Anticommuting sets for a compass model on an infinite decorated chain of three sites per cell

Each site has a spin ½ with Pauli matrices X, Y, Z, and a string is a product of these. H is the sum of h over all shifts of the site numbers by multiples of 3. Enclose the ground-state energy per cell, e₀, for
  (a) h = −X₁X₂ − Y₁Y₃ − Z₁Z₄ − X₂X₄
  (b) h = Z₁Z₂ + X₁X₃ + 3X₁X₄ + Y₂Y₄
  (c) h = −Z₁Z₂ − X₁X₃ − Y₁Y₄ − X₂X₄

Bounds are rounded outwards (lower ones down, upper ones up). Percentages come from the rounded numbers as printed.

(a) Giving each term its own lowest eigenvalue, e₀ ≥ −4. After averaging the state over shifts, a string and its shifts have the same mean. These terms anticommute:
  X₁X₂ with Y₁Y₃, Z₁Z₄
  Y₁Y₃ with Z₁Z₄
  Z₁Z₄ with X₂X₄, X₄X₅, Y₄Y₆
  X₂X₄ with Y₄Y₆, Z₄Z₇
A sum Σ aP of mutually anticommuting strings squares to Σ a², so it is at least −√(Σ a²). Splitting the terms into such groups,
  −X₂X₄ − Z₁Z₄ − Y₄Y₆ ≥ −√(1 + 1 + 1) = −√3
  −X₁X₂ ≥ −1
and e₀ ≥ −1 − √3 ≥ −2.7321.

Putting a = ⟨P⟩ gives Σ⟨P⟩² ≤ 1 on any such set. These inequalities can be added with weights, even where the sets overlap. The weighted sets
  1 × {X₁X₂, Y₁Y₃, Z₁Z₄}
  1 × {Z₁Z₄, X₂X₄, Y₄Y₆}
add up to ⟨X₁X₂⟩² + 2⟨Y₁Y₃⟩² + 2⟨Z₁Z₄⟩² + ⟨X₂X₄⟩² ≤ 2. By Cauchy–Schwarz, with each squared coupling divided by its coefficient in that sum,
  ⟨h⟩² ≤ 2·(1 + 1/2 + 1/2 + 1) = 6,
so e₀ ≥ −√6 ≥ −2.4495.

For an upper bound, start from the uniform mixture with X₁X₂ = X₂X₄ = X₄X₅ = X₅X₇ = 1, repeated every six sites. With c = cos θ and s = sin θ, U = exp(iθG/2) has U†PU = cP + i·sPG if P anticommutes with G. Apply U, with all its repeats, in turn for
  G = X₂Z₄Y₆, c₁ = 15/17, s₁ = −8/17
  G = Z₁X₂Y₃, c₂ = 15/17, s₂ = −8/17
  G = X₂Y₄Z₇, c₃ = 40/41, s₃ = 9/41
Only products of the fixed strings have nonzero means in the starting state, so ⟨X₁X₂⟩ = ⟨X₅X₇⟩ = c₂c₃ = 600/697, ⟨Y₁Y₃⟩ = −s₂c₃ = 320/697, ⟨Z₁Z₄⟩ = 0, ⟨X₂X₄⟩ = ⟨X₄X₅⟩ = c₁c₃ = 600/697, ⟨Y₄Y₆⟩ = −s₁ = 8/17, ⟨Z₄Z₇⟩ = c₁s₃ = 135/697. The terms of h and of its shift by 3 give e₀ ≤ [−600/697 − 320/697 − 600/697 − 600/697 − 8/17 − 135/697 − 600/697]/2 = −3183/1394 ≤ −2.2833.

Hence −2.4495 ≤ e₀ ≤ −2.2833, a gap of 7.3% of the trial energy's depth below the spectrum's mean (at 0). A ring of 12 sites gives −2.356 (uncertified).

(b) Term by term, e₀ ≥ −6. These terms anticommute:
  Z₁Z₂ with X₁X₃, X₁X₄, Y₂Y₄
  X₁X₄ with Y₂Y₄, Z₄Z₅
  Y₂Y₄ with Z₄Z₅, X₄X₆, X₄X₇
Grouping the terms,
  Z₁Z₂ + 3X₁X₄ + Y₂Y₄ ≥ −√(1 + 9 + 1) = −√11
  X₁X₃ ≥ −1
and e₀ ≥ −1 − √11 ≥ −4.3167.

The weighted sets
  3 × {Z₁Z₂, X₁X₄, Y₂Y₄}
  1 × {Y₂Y₄, Z₄Z₅, X₄X₆}
add up to 4⟨Z₁Z₂⟩² + ⟨X₁X₃⟩² + 3⟨X₁X₄⟩² + 4⟨Y₂Y₄⟩² ≤ 4. By Cauchy–Schwarz,
  ⟨h⟩² ≤ 4·(1/4 + 1 + 9/3 + 1/4) = 18,
so e₀ ≥ −3√2 ≥ −4.2427.

For an upper bound, start from the uniform mixture with X₁X₃ = X₁X₄ = −1, repeated every three sites. Apply U, with all its repeats, in turn for
  G = Y₁Z₂X₃, c₁ = 40/41, s₁ = 9/41
  G = Y₂Z₄X₆, c₂ = 40/41, s₂ = −9/41
Then ⟨Z₁Z₂⟩ = −s₁c₂ = −360/1681, ⟨X₁X₃⟩ = −c₁c₂ = −1600/1681, ⟨X₁X₄⟩ = −c₁²c₂² = −2560000/2825761, ⟨Y₂Y₄⟩ = c₁s₂ = −360/1681. This gives ⟨h⟩ = −360/1681 − 1600/1681 + 3·(−2560000/2825761) − 360/1681 ≤ −4.0979.

Hence −4.2427 ≤ e₀ ≤ −4.0979, a gap of 3.5% of the trial energy's depth below the spectrum's mean (at 0). A ring of 12 sites gives −4.142.

(c) Term by term, e₀ ≥ −4. These terms anticommute:
  Z₁Z₂ with X₁X₃, Y₁Y₄, X₂X₄
  X₁X₃ with Y₁Y₄
  Y₁Y₄ with X₂X₄, Z₄Z₅, X₄X₆
  X₂X₄ with Z₄Z₅, Y₄Y₇
Grouping the terms,
  −Z₁Z₂ − X₁X₃ − Y₁Y₄ ≥ −√(1 + 1 + 1) = −√3
  −X₂X₄ ≥ −1
and e₀ ≥ −1 − √3 ≥ −2.7321.

The weighted sets
  1 × {Z₁Z₂, X₁X₃, Y₁Y₄}
  1 × {Z₁Z₂, Y₁Y₄, X₂X₄}
add up to 2⟨Z₁Z₂⟩² + ⟨X₁X₃⟩² + 2⟨Y₁Y₄⟩² + ⟨X₂X₄⟩² ≤ 2. By Cauchy–Schwarz,
  ⟨h⟩² ≤ 2·(1/2 + 1 + 1/2 + 1) = 6,
so e₀ ≥ −√6 ≥ −2.4495.

For an upper bound, start from the uniform mixture with X₁X₃ = X₂X₄ = X₄X₆ = X₅X₇ = 1, repeated every six sites. Apply U, with all its repeats, in turn for
  G = Y₁Z₂X₃, c₁ = 24/25, s₁ = 7/25
  G = Y₄Z₅X₆, c₂ = 24/25, s₂ = 7/25
  G = Z₄X₆Y₇, c₃ = 40/41, s₃ = −9/41
Then ⟨Z₁Z₂⟩ = s₁c₃ = 56/205, ⟨X₁X₃⟩ = c₁c₃ = 192/205, ⟨Y₁Y₄⟩ = 0, ⟨X₂X₄⟩ = ⟨X₅X₇⟩ = c₁c₂c₃ = 4608/5125, ⟨Z₄Z₅⟩ = s₂ = 7/25, ⟨X₄X₆⟩ = c₂c₃ = 192/205, ⟨Y₄Y₇⟩ = −c₂s₃ = 216/1025. The terms of h and of its shift by 3 give e₀ ≤ [−56/205 − 192/205 − 4608/5125 − 7/25 − 192/205 − 216/1025 − 4608/5125]/2 ≤ −2.2176.

Hence −2.4495 ≤ e₀ ≤ −2.2176, a gap of 10% of the trial energy's depth below the spectrum's mean (at 0). A ring of 12 sites gives −2.292.